How many s, p, d and f electrons does Mo¹⁶⁺ have?

Mo¹⁶⁺ (iron-like molybdenum) has 26 electrons and a fixed nucleus, with H = Σᵢ(−½∇ᵢ² − 42/rᵢ) + W (continuum, nonrelativistic, atomic units), where W sums 1/rᵢⱼ over 325 pairs. Let n count the electrons with orbital angular momentum l. Bound ⟨n⟩ in an exact ground state, of energy E.

Bounds are rounded outwards (lower ones down, upper ones up). The gap and percentages come from the printed numbers.

The Hartree–Fock determinant [Ar] 3d⁸ ³F gives E ≤ −3866.6. So for any number t, a lower bound L on H + tn gives, in the ground state, t⟨n⟩ ≥ L − E ≥ L + 3866.6. Smearing the 26 electrons to Gaussians of width s lowers their repulsion, and their difference from a screening charge (charges q shaped like exp(−r²/a²)) has a positive Coulomb energy. Dropping that square gives Onsager's inequality W ≥ Σᵢu(rᵢ) − D, with u(r) = maxₛ[Σq erf(r/√(a² + s²))/r − 1/(√(2π)s)] and D = ΣΣqq′/√(π(a² + a′²)). That leaves independent electrons, whose lowest levels we add up. At t = 0, (q, a) = (1.6, 0.035), (5.5, 0.1), (8.5, 0.25), (10.4, 0.42) gives D ≤ 1116.45 (the unrounded sum of self-energies near 29.2, 121, 115, 103 and cross terms near 93.7, 60.8, 44.6, 196, 149, 204). At a few radii, with one term for each Gaussian and the smeared electron's self-energy last, adding the terms as rounded:

r | best s | u(r) | screened charge 42 − ru
0.02 | 0.025 | 39 + 59 + 38 + 28 − 16 = 148 | 39.0
0.05 | 0.034 | 27.3 + 54.6 + 37.5 + 27.7 − 11.7 = 135.4 | 35.2
0.1 | 0.050 | 15.7 + 43.7 + 35.8 + 27.2 − 8.0 = 114.4 | 30.6
0.2 | 0.083 | 8.0 + 26.7 + 30.5 + 25.5 − 4.8 = 85.9 | 24.8
0.5 | 0.18 | 3.20 + 10.99 + 16.63 + 18.27 − 2.22 = 46.87 | 18.6
1 | 0.43 | 1.60 + 5.49 + 8.46 + 10.21 − 0.93 = 24.83 | 17.2

Lower bounds on the filled levels of −½∇² − 42/r + u are 1s² −740.46, 2s² −119.44, 2p⁶ −112.37, 3s² −33.49, 3p⁶ −30.63, 3d⁸ −25.31, so E ≥ −2847.26 − 1116.45 ≥ −3963.8. That gap, 97.2 or 2.5% of the upper bound's size, gets divided by t, so t can't be small, while a large t distorts the atom.

The term tn shifts every level of one l by t, so t > 0 bounds the count from below and t < 0 from above. Each time the screening is refitted and the levels are refilled. An l that the determinant leaves empty is only lowered. The table has the best t of a round series, and, if that gives information, a smaller and a larger one.

l | t | L | count
s | 50 | −3747.4 | ≥ 2.3
s | 100 | −3547.4 | ≥ 3.1
s | 200 | −3331.4 | ≥ 2.6
s | −15 | −4061.3 | ≤ 13.0
s | −30 | −4211.2 | ≤ 11.5
s | −70 | −4926.0 | ≤ 15.2
p | 50 | −3580.0 | ≥ 5.7
p | 100 | −3280.0 | ≥ 5.8
p | 200 | −3195.5 | ≥ 3.3
p | −10 | −4083.8 | ≤ 21.8
p | −20 | −4242.1 | ≤ 18.8
p | −50 | −4869.6 | ≤ 20.1
d | 7 | −3907.8 | ≥ −5.9 (no information)
d | 15 | −3854.7 | ≥ 0.7
d | 30 | −3851.8 | ≥ 0.4
d | −10 | −4053.2 | ≤ 18.7
d | −20 | −4154.5 | ≤ 14.4
d | −50 | −4626.1 | ≤ 15.2
f | −10 | −3963.8 | ≤ 9.8
f | −20 | −3979.9 | ≤ 5.7
f | −50 | −4389.2 | ≤ 10.5

With the s levels raised by 100, (q, a) = (1.7, 0.036), (5.2, 0.1), (8.8, 0.24), (10.3, 0.42) gives D ≤ 1129.69 and, per electron, the lower bounds 1s² −639.30, 2p⁶ −111.54, 3p⁶ −30.39, 3d¹⁰ −25.01, 2s² −18.68, so H + tn ≥ −2417.64 − 1129.69 ≥ −3547.4. Compared with t = 0, the filling has 2 more in 3d, with 2 fewer in 3s. Hence the s count is ≥ (−3547.4 + 3866.6)/100 ≥ 3.1.

With the p levels raised by 100, (q, a) = (1.7, 0.036), (6.2, 0.11), (11.7, 0.28), (6.4, 0.7) gives D ≤ 1036.95 and, per electron, the lower bounds 1s² −745.30, 2s² −123.12, 3s² −36.02, 3d¹⁰ −28.06, 2p⁶ −16.18, 4s² −15.59, 4d² −12.63, so H + tn ≥ −2243.00 − 1036.95 ≥ −3280.0. Compared with t = 0, the filling has 2 more in 3d, 2 more in 4s and 2 more in 4d, with 6 fewer in 3p. Hence the p count is ≥ (−3280.0 + 3866.6)/100 ≥ 5.8.

With the d levels lowered by 20, (q, a) = (1.7, 0.036), (6.1, 0.11), (12.2, 0.28), (5.9, 0.63) gives D ≤ 1063.47 and, per electron, the lower bounds 1s² −744.01, 2s² −121.77, 2p⁶ −114.83, 3d¹⁰ −47.07, 3s² −35.16, 4d⁴ −32.36, so H + tn ≥ −3091.00 − 1063.47 ≥ −4154.5. Compared with t = 0, the filling has 2 more in 3d and 4 more in 4d, with 6 fewer in 3p. Hence the d count is ≤ (−4154.5 + 3866.6)/(−20) ≤ 14.4.

Taking the best rows, and that each count lies between 0 and 26:

l | determinant | certified
s | 2 + 2 + 2 | 3.1 to 11.5
p | 6 + 6 | 5.8 to 18.8
d | 8 | 0.7 to 14.4
f | 0 | 0.0 to 5.7

The lower bounds account for 9.6 of the 26 electrons, or 37%. The table shows a positive mean count for s, p and d, and leaves that open for f.